The anatomy of a DQG certificate for oxamide (C₂H₄N₂O₂), (8e, 8o)

The model geometry is planar C2h, with these bond lengths in Å: C1–N1, C2–N2 1.34; C1–O1, C2–O2 1.21; C1–C2 1.54; N1–H1, N2–H4 1.01; N1–H2, N2–H3 1.01. Angles: C2–C1–N1 112°, O1–C1–N1 126°, H1–N1–C1 117°, H2–N1–C1 122°. Dihedrals: N2–C2–C1–N1 180°, C2–C1–N1–H1 0°. H is the Coulomb Hamiltonian of 8 electrons in the 8 natural orbitals of a ¹Ag CASSCF/cc-pVDZ solution, with 19 inner orbitals (9 ag, 1 bg, 1 au, 8 bu) kept full. This finite model is defined by its integrals in double precision, and its lower bounds say nothing about the continuum.

Orbitals (C2h labels; main atomic weights):
1 (bu): σ(N1–H2, N2–H3); N 2p 48%, H2/H3 1s 35%
2 (ag): σ(N1–H2, N2–H3); N 2p 49%, H2/H3 1s 37%
3 (au): π(C–O, C–C); O 2p 66%, C 2p 24%
4 (bg): mixed π; O 2p 77%, C 2p 18%
5 (au): π*(C–N, C–O); C 2p 50%, O 2p 32%
6 (bg): π*(C–O, C–C); C 2p 59%, O 2p 21%, non-valence 13%
7 (bu): σ*(N1–H2, N2–H3); H2/H3 1s 60%, N 2p 23%
8 (ag): σ*(N1–H2, N2–H3); H2/H3 1s 58%, N 2p 24%

The determinant Φ with occupations |22220000⟩ lies at −336.7556 hartree. E is H's lowest singlet eigenvalue, in millihartree (mEh) from there, and −E will be called the correlation energy. Which spin and symmetry blocks of the D, Q and G conditions carry the lower bound, and which squares hold its slack?

Energy bounds are rounded outwards (lower ones down, upper ones up). The gaps and percentages that follow come from the printed numbers, except the channels' shares in Φ and Ψ, which are rounded to add up to 100%.

⟨H⟩ is linear in the one- and two-electron density matrices (the moments), so its minimum under conditions that every state obeys is a lower bound, here certified in interval arithmetic. The minimizing moments are called the optimum. With annihilators a, occupations n = a†a and their total N, ⟨B†B⟩ ≥ 0 for any linear combination B of monomials aa (D), a†a† (Q) or a†a (G). For aaa (T1) or a†aa (T2), the three-electron terms cancel in ⟨B†B + BB†⟩ ≥ 0. T2′ is ⟨B†B + CC†⟩ ≥ 0, where C is of type a†aa and B adds single annihilators to it. The moments are spin-invariant, and obey the sum rules ⟨X(N − 8)⟩ = ⟨XS_z⟩ = 0 for X = 1 or a†a. So the 8 electrons form 10 singlet and 18 triplet pairs, as do the 8 holes. The singlet operators are P(p,q) = (a_p↑a_q↓ + a_q↑a_p↓)/√2, P(p,p) = a_p↑a_p↓ and C(p,q) = (a†_p↑a_q↑ + a†_p↓a_q↓)/√2, and the triplets are represented by R(p,q) = a_p↑a_q↑ and M(p,q) = a†_p↑a_q↓. Each condition thus splits into a singlet and a triplet channel, which are matrices with a row for each operator.

Full CI (468 ¹Ag functions) gives a state Ψ with the leading weights |22220000⟩ 0.934, |22111100⟩ 0.023, |22202000⟩ 0.0099, |22022000⟩ 0.0083, |11220011⟩ 0.0076, |22200200⟩ 0.0041 and occupations 1.984, 1.983, 1.951, 1.947, 0.062, 0.041, 0.016, 0.016. Ψ proves E ≤ −89.5073 and is numerically exact, so a lower bound's gap to that is its own slack. DQG gives E ≥ −90.124 in 0.2 s, a gap of 0.6167 mEh, or 0.69% of the correlation energy.

The multipliers found write H − L = Σ w B†B, with L the bound and w ≥ 0 in mEh, up to the sum rules and the spin average. So in Φ the squares add up to −L = 90.124 mEh. These are the largest, with the leading terms of each normalized B (all such details are uncertified).
block | terms of B that annihilate Φ | its other terms | w | ⟨B†B⟩ in Φ | product
G singlet Bu | 0.45 C(2,7) + 0.45 C(1,8) − 0.36 C(4,5) + … | −0.07 C(5,4) − 0.06 C(6,3) + 0.05 C(7,2) + 0.04 C(8,1) | 1149 | 0.011 | 12.6
G singlet Ag | 0.61 C(2,8) + 0.61 C(1,7) − 0.19 C(3,5) + … | 0.16 C(4,4) − 0.16 C(1,1) − 0.15 C(2,2) + 0.15 C(3,3) + 0.06 C(8,2) + … | 1221 | 0.010 | 12.2
G singlet Ag | 0.63 C(4,6) + 0.56 C(3,5) + 0.21 C(6,6) + … | 0.18 C(3,3) − 0.18 C(2,2) − 0.17 C(1,1) + 0.16 C(4,4) + 0.11 C(5,3) + … | 426 | 0.019 | 8.09
G singlet Bu | 0.49 C(2,7) + 0.48 C(1,8) + 0.31 C(4,5) + … | 0.05 C(5,4) + 0.04 C(7,2) + 0.04 C(8,1) + 0.03 C(6,3) | 1089 | 0.0065 | 7.08
That is 44% of the sum.

In Ψ they add up to the gap, and the bound would be exact if every B annihilated Ψ. These are the largest there.
block | terms of B that annihilate Φ | its other terms | w | ⟨B†B⟩ in Ψ | product
G triplet Ag | 0.64 M(2,8) + 0.64 M(1,7) + 0.17 M(5,5) + … | −0.06 M(8,2) − 0.06 M(7,1) + 0.03 M(5,3) + 0.02 M(6,4) | 647 | 0.000073 | 0.0472
G singlet Au | 0.63 C(6,7) + 0.46 C(2,3) + 0.43 C(1,4) + … | none above 0.01 | 4.76 | 0.0083 | 0.0395
G singlet Bu | 0.47 C(1,2) + 0.46 C(8,7) + 0.46 C(7,8) + … | −0.02 C(8,1) − 0.02 C(7,2) | 1632 | 0.000024 | 0.0392
G singlet Bg | 0.57 C(1,3) + 0.51 C(6,8) + 0.35 C(5,7) + … | none above 0.01 | 4.75 | 0.0081 | 0.0385
That is 27% of the sum.

Each channel's share of those two sums, over all its squares before rounding, and the bound without it:
channel | rows | in Φ | in Ψ | E ≥ without it | factor on the gap
D singlet | 36 | 9% | 12% | −90.612 | ×1.79
D triplet | 28 | < 1% | 4% | −90.228 | ×1.17
Q singlet | 36 | 10% | 13% | −90.486 | ×1.59
Q triplet | 28 | < 1% | < 1% | −90.125 | ×1.00
G singlet | 64 | 57% | 44% | −130.4 | ×66.3
G triplet | 64 | 24% | 27% | −92.06 | ×4.14

Without the G singlet, the optimum violates G, for example on orbitals 1, 2 [σ(N1–H2, N2–H3)] and 7, 8 [σ*(N1–H2, N2–H3)]. Take B₁ = a†₈↑a₇↑ and B₂ = a†₁↑a₂↑.
rounded mean of | Ψ | optimum
B₁†B₁ = n₇↑(1−n₈↑) = n₇↑ − n₇↑n₈↑ | 0.008 | 0.006
B₂†B₂ = (1−n₁↑)n₂↑ = n₂↑ − n₁↑n₂↑ | 0.008 | 0.005
B₁†B₂ = a†₇↑a₈↑a†₁↑a₂↑ = a†₁↑a†₇↑a₈↑a₂↑ | −0.004 | −0.014
In the last column the cross term's size exceeds the Cauchy–Schwarz limit √(0.006×0.005) = 0.005. For B = B₁ + B₂, ⟨B†B⟩ = 0.006 + 0.005 − 2×0.014 = −0.017, against 0.008 in Ψ.

Without the G triplet, the optimum violates G, for example on orbitals 3 [π(C–O, C–C)] and 4 [mixed π]. Take B₁ = a†₄↑a₃↓ and B₂ = a†₃↑a₄↓.
rounded mean of | Ψ | optimum
B₁†B₁ = n₃↓(1−n₄↑) = n₃↓ − n₃↓n₄↑ | 0.0143 | 0.0127
B₂†B₂ = (1−n₃↑)n₄↓ = n₄↓ − n₃↑n₄↓ | 0.0123 | 0.0086
B₁†B₂ = a†₃↓a₄↑a†₃↑a₄↓ = −a†₃↑a†₃↓a₄↓a₄↑ | −0.0131 | −0.0123
In the last column the cross term's size exceeds the Cauchy–Schwarz limit √(0.0127×0.0086) = 0.0105. For B = B₁ + B₂, ⟨B†B⟩ = 0.0127 + 0.0086 − 2×0.0123 = −0.0033, against 0.0004 in Ψ.

Without the D singlet, the optimum violates D, for example on orbitals 3 [π(C–O, C–C)], 4 [mixed π], 5 [π*(C–N, C–O)], 6 [π*(C–O, C–C)] and 7, 8 [σ*(N1–H2, N2–H3)]. Take B₁ = a₅↓a₄↑, B₂ = a₆↓a₃↑ and B₃ = a₈↓a₇↑.
rounded mean of | Ψ | optimum
B₁†B₁ = n₄↑n₅↓ | 0.0144 | 0.0143
B₂†B₂ = n₃↑n₆↓ | 0.0100 | 0.0086
B₃†B₃ = n₇↑n₈↓ | 0.0041 | 0.0077
B₁†B₂ = a†₄↑a†₅↓a₆↓a₃↑ | −0.0118 | −0.0109
B₁†B₃ = a†₄↑a†₅↓a₈↓a₇↑ | 0.0000 | −0.0076
B₂†B₃ = a†₃↑a†₆↓a₈↓a₇↑ | 0.0000 | −0.0046
For B = B₁ + B₂ + B₃, the last column gives ⟨B†B⟩ = 0.0143 + 0.0086 + 0.0077 − 2×0.0109 − 2×0.0076 − 2×0.0046 = −0.0156, against 0.0049 in Ψ.

Without the Q singlet, the optimum violates Q, for example on orbitals 1, 2 [σ(N1–H2, N2–H3)], 3 [π(C–O, C–C)], 4 [mixed π], 5 [π*(C–N, C–O)] and 6 [π*(C–O, C–C)]. Take B₁ = a†₃↓a†₆↑, B₂ = a†₄↓a†₅↑ and B₃ = a†₁↑a†₂↓.
rounded mean of | Ψ | optimum
B₁†B₁ = (1−n₃↓)(1−n₆↑) = 1 − n₃↓ − n₆↑ + n₃↓n₆↑ | 0.014 | 0.014
B₂†B₂ = (1−n₄↓)(1−n₅↑) = 1 − n₄↓ − n₅↑ + n₄↓n₅↑ | 0.010 | 0.009
B₃†B₃ = (1−n₁↑)(1−n₂↓) = 1 − n₁↑ − n₂↓ + n₁↑n₂↓ | 0.004 | 0.006
B₁†B₂ = a₆↑a₃↓a†₄↓a†₅↑ = a†₄↓a†₅↑a₆↑a₃↓ | −0.012 | −0.011
B₁†B₃ = a₆↑a₃↓a†₁↑a†₂↓ = a†₁↑a†₂↓a₆↑a₃↓ | 0.000 | 0.007
B₂†B₃ = a₅↑a₄↓a†₁↑a†₂↓ = a†₁↑a†₂↓a₅↑a₄↓ | 0.000 | 0.006
For B = B₁ + B₂ − B₃, the last column gives ⟨B†B⟩ = 0.014 + 0.009 + 0.006 − 2×0.011 − 2×0.007 − 2×0.006 = −0.019, against 0.004 in Ψ.

Without the D triplet, the optimum violates D, for example on orbitals 5 [π*(C–N, C–O)] and 6 [π*(C–O, C–C)]. For B = a₆↑a₅↑, B†B = n₅↑n₆↑ has the mean 0.0006 in Ψ, but −0.0003 in that optimum.

Dropping a single symmetry block of G gives these lower bounds, and factors on the gap.
symmetry | rows | singlet | triplet
Ag | 16 | −124.6 (×56.9) | −91.82 (×3.75)
Bg | 16 | −90.149 (×1.04) | −90.124 (×1.00)
Au | 16 | −90.146 (×1.04) | −90.124 (×1.00)
Bu | 16 | −124.8 (×57.2) | −91.97 (×3.99)

Adding three-index channels to DQG, one at a time:
added | rows | E ≥ | gap closed | seconds
T1 doublet | 168 | −89.6165 | 82% | 0.4
T1 quartet | 56 | −90.022 | 17% | 0.2
T2′ doublet | 520 | −89.5127 | 99.1% | 2.1
T2′ quartet | 224 | −89.6175 | 82% | 0.5
all four | 968 | −89.5124 | 99.2% | 2.5